Order of two Bloch levels at X in a rectangular lattice with plane group pg

A particle in the infinite continuum has H = −∇² + V, with

V = −C₁ − 0.8 C₂ − 0.8 C₃
C₁ = sin x sin y
C₂ = sin x cos y
C₃ = sin 2x sin y

The coordinates are the phases bᵢ·r of the cell's reciprocal basis, so ∇² = ∂x² + 2∂y², with energies in units of ħ²b₁²/2m. Reciprocal vectors G = (h, j) have integer entries, and |G|² = h² + 2j².

At Bloch vector k = (1/2, 0), sector A is even under (x, y) → (−x, y + π). Sector B is odd under (−x, y + π). Bound their lowest levels, E_A and E_B, and Δ = E_B − E_A.

Bounds are rounded outwards (lower ones down, upper ones up). Percentages and bounds on Δ come from the printed numbers.

Term by term V ≥ −(1×1 + 0.8×1 + 0.8×1) = −2.6, and subdividing the cell proves V ≥ v = −1.71.

Sector A has symmetrized waves of kinetic energy 0.25, 2.25, 2.25, …, of which 13 are needed.

function | kinetic energy t | mean square
f₁ = cos(x/2) | 0.25 | 1/2
f₂ = sin(x/2) sin y | 2.25 | 1/4
f₃ = sin(x/2) cos y | 2.25 | 1/4
f₄ = sin(3x/2) sin y | 4.25 | 1/4
f₅ = sin(3x/2) cos y | 4.25 | 1/4
f₆ = cos(5x/2) | 6.25 | 1/2
f₇ = sin(5x/2) sin y | 8.25 | 1/4
f₈ = cos(x/2) cos 2y | 8.25 | 1/4
f₉ = cos(x/2) sin 2y | 8.25 | 1/4
f₁₀ = cos(7x/2) | 12.25 | 1/2
f₁₁ = cos(5x/2) cos 2y | 14.25 | 1/4
f₁₂ = cos(5x/2) sin 2y | 14.25 | 1/4
f₁₃ = cos(7x/2) cos 2y | 20.25 | 1/4

C₁f₁ = (1/2) f₂ + (1/2) f₄
C₂f₁ = (1/2) f₃ + (1/2) f₅
C₃f₁ = (1/2) f₄ + (1/2) f₇
Vf₁ = −0.5 f₂ − 0.4 f₃ − 0.9 f₄ − 0.4 f₅ − 0.4 f₇
C₁f₄ = (1/4) f₁ − (1/4) f₆ − (1/4) f₈ + (1/4) f₁₁
C₂f₄ = (1/4) f₉ − (1/4) f₁₂
C₃f₄ = (1/4) f₁ − (1/4) f₈ − (1/4) f₁₀ + (1/4) f₁₃
Vf₄ = −0.45 f₁ + 0.25 f₆ + 0.45 f₈ − 0.2 f₉ + 0.2 f₁₀ − 0.25 f₁₁ + 0.2 f₁₂ − 0.2 f₁₃

So f₁ has energy θ = 0.25, and squared couplings (after normalization) w₂ = 0.5²/2 = 0.125, w₃ = 0.4²/2 = 0.08, w₄ = 0.9²/2 = 0.405, w₅ = 0.4²/2 = 0.08 and w₇ = 0.4²/2 = 0.08. Orthogonal to f₁ and f₄, H ≥ t + v ≥ 2.25 − 1.71 = 0.54. So E = −0.173 is a lower bound if the Schur complement of H − E on f₁ and f₄ is nonnegative. Each other function lowers that by at most the product of its couplings over t + v − E, which leaves 1/2 × [[a, b], [b, c]], with
a = 0.423 − 0.205/0.713 − 0.08/2.713 − 0.08/6.713 ≥ 0.094
c = 2.2115 − 0.0625/4.713 − 0.12125/6.713 − 0.04/10.713 − 0.05125/12.713 − 0.02/18.713 ≥ 2.1713
b = −0.45
As a > 0 and ac ≥ b², E_A ≥ −0.173. From above, f₁ + u f₄ has energy (0.25 − 0.9 u + 2.125 u²)/(1 + 0.5 u²), and u = 0.22 gives E_A ≤ 0.152.

Sector B starts at t = 0.25, 2.25, 2.25, …, of which 13 are needed.

function | t | mean square
g₁ = sin(x/2) | 0.25 | 1/2
g₂ = sin(3x/2) | 2.25 | 1/2
g₃ = cos(x/2) cos y | 2.25 | 1/4
g₄ = cos(x/2) sin y | 2.25 | 1/4
g₅ = cos(3x/2) cos y | 4.25 | 1/4
g₆ = cos(3x/2) sin y | 4.25 | 1/4
g₇ = sin(5x/2) | 6.25 | 1/2
g₈ = cos(5x/2) sin y | 8.25 | 1/4
g₉ = sin(x/2) sin 2y | 8.25 | 1/4
g₁₀ = sin(x/2) cos 2y | 8.25 | 1/4
g₁₁ = sin(3x/2) sin 2y | 10.25 | 1/4
g₁₂ = sin(3x/2) cos 2y | 10.25 | 1/4
g₁₃ = sin(5x/2) cos 2y | 14.25 | 1/4

C₁g₁ = (1/2) g₄ − (1/2) g₆
C₂g₁ = (1/2) g₃ − (1/2) g₅
C₃g₁ = (1/2) g₆ − (1/2) g₈
Vg₁ = −0.4 g₃ − 0.5 g₄ + 0.4 g₅ + 0.1 g₆ + 0.4 g₈
C₁g₄ = (1/4) g₁ + (1/4) g₂ − (1/4) g₁₀ − (1/4) g₁₂
C₂g₄ = (1/4) g₉ + (1/4) g₁₁
C₃g₄ = (1/4) g₂ + (1/4) g₇ − (1/4) g₁₂ − (1/4) g₁₃
Vg₄ = −0.25 g₁ − 0.45 g₂ − 0.2 g₇ − 0.2 g₉ + 0.25 g₁₀ − 0.2 g₁₁ + 0.45 g₁₂ + 0.2 g₁₃

Here θ = 0.25, and w₃ = 0.4²/2 = 0.08, w₄ = 0.5²/2 = 0.125, w₅ = 0.4²/2 = 0.08, w₆ = 0.1²/2 = 0.005 and w₈ = 0.4²/2 = 0.08. Keeping g₁ and g₄, with E = −0.022 below 2.25 − 1.71:
a = 0.272 − 0.08/0.562 − 0.085/2.562 − 0.08/6.562 ≥ 0.0842
c = 1.136 − 0.2025/0.562 − 0.04/4.562 − 0.05125/6.562 − 0.12125/8.562 − 0.02/12.562 ≥ 0.7433
b = −0.25
As a > 0 and ac ≥ b², E_B ≥ −0.022. From above, g₁ + u g₄ has energy (0.25 − 0.5 u + 1.125 u²)/(1 + 0.5 u²), and u = 0.24 gives E_B ≤ 0.190.

So far −0.174 ≤ Δ ≤ 0.363, which leaves the order open. Now let P project on a sector's n functions of least kinetic energy, listed above or not. Ritz's upper bound ignores the rest. Schur's lower bound keeps the couplings to them, but lowers V to −1.71 among them. Aronszajn's lowers W = V + 1.71 ≥ 0 to WP(PWP)⁻¹PW, and also bounds the second level, which Temple's inequality needs.

sector | n | Ritz (upper) | Schur | Aronszajn | Temple | (upper − best lower)/splitting | time
A | 1 | 0.25 | −0.22 | −0.14 | −2.41 | 477% | 19 ms
A | 4 | 0.16 | −0.05 | −0.03 | −0.16 | 232% | 11 ms
A | 11 | 0.0277 | 0.0264 | 0.0264 | 0.0198 | 1.6% | 22 ms
A | 25 | 0.0265814 | 0.0265746 | 0.0265747 | 0.0265014 | 0.0082% | 19 ms
A | 57 | 0.02657508 | 0.02657507 | 0.02657507 | 0.02657507 | 1.2×10⁻⁵% | 23 ms
B | 1 | 0.25 | −0.11 | −0.07 | −1.03 | 391% | 9 ms
B | 4 | 0.142 | 0.091 | 0.093 | 0.004 | 60% | 9 ms
B | 11 | 0.1102 | 0.1079 | 0.1080 | 0.0967 | 2.7% | 24 ms
B | 25 | 0.1083167 | 0.1083117 | 0.1083118 | 0.1082335 | 0.0060% | 16 ms
B | 57 | 0.10831207 | 0.10831206 | 0.10831206 | 0.10831206 | 1.2×10⁻⁵% | 28 ms

Hence 0.08173698 ≤ Δ ≤ 0.08173700, and A is lower. Among all the levels at this k (uncertified), E_A is band 1 and E_B is band 2.

First-order perturbation theory gives Δ = 0, missing the splitting. Second order gives 0.25 − 0.205/2 − 0.485/4 − 0.08/8 ≈ 0.01625 for A, which is provably too low, by about 13% of |Δ|. For B it gives 0.25 − 0.205/2 − 0.085/4 − 0.08/8 ≈ 0.11625, which is provably too high, by about 9.7% of |Δ|.

Against E_A ≈ 0.026575, at n = 11 the Ritz value, 0.027676, is 0.001101 too high and the Schur bound, 0.026421, is 0.000154 too low. The omitted part of the state has mean kinetic energy 13 and mean potential −0.1 (uncertified), where the bound assumes −1.71. Giving every omitted function the least of their kinetic energies, 10.25, makes the Schur bound 0.025901, which multiplies its error by 4.4. Using the floor −2.6 instead makes the Schur bound 0.026315, which multiplies its error by 1.7.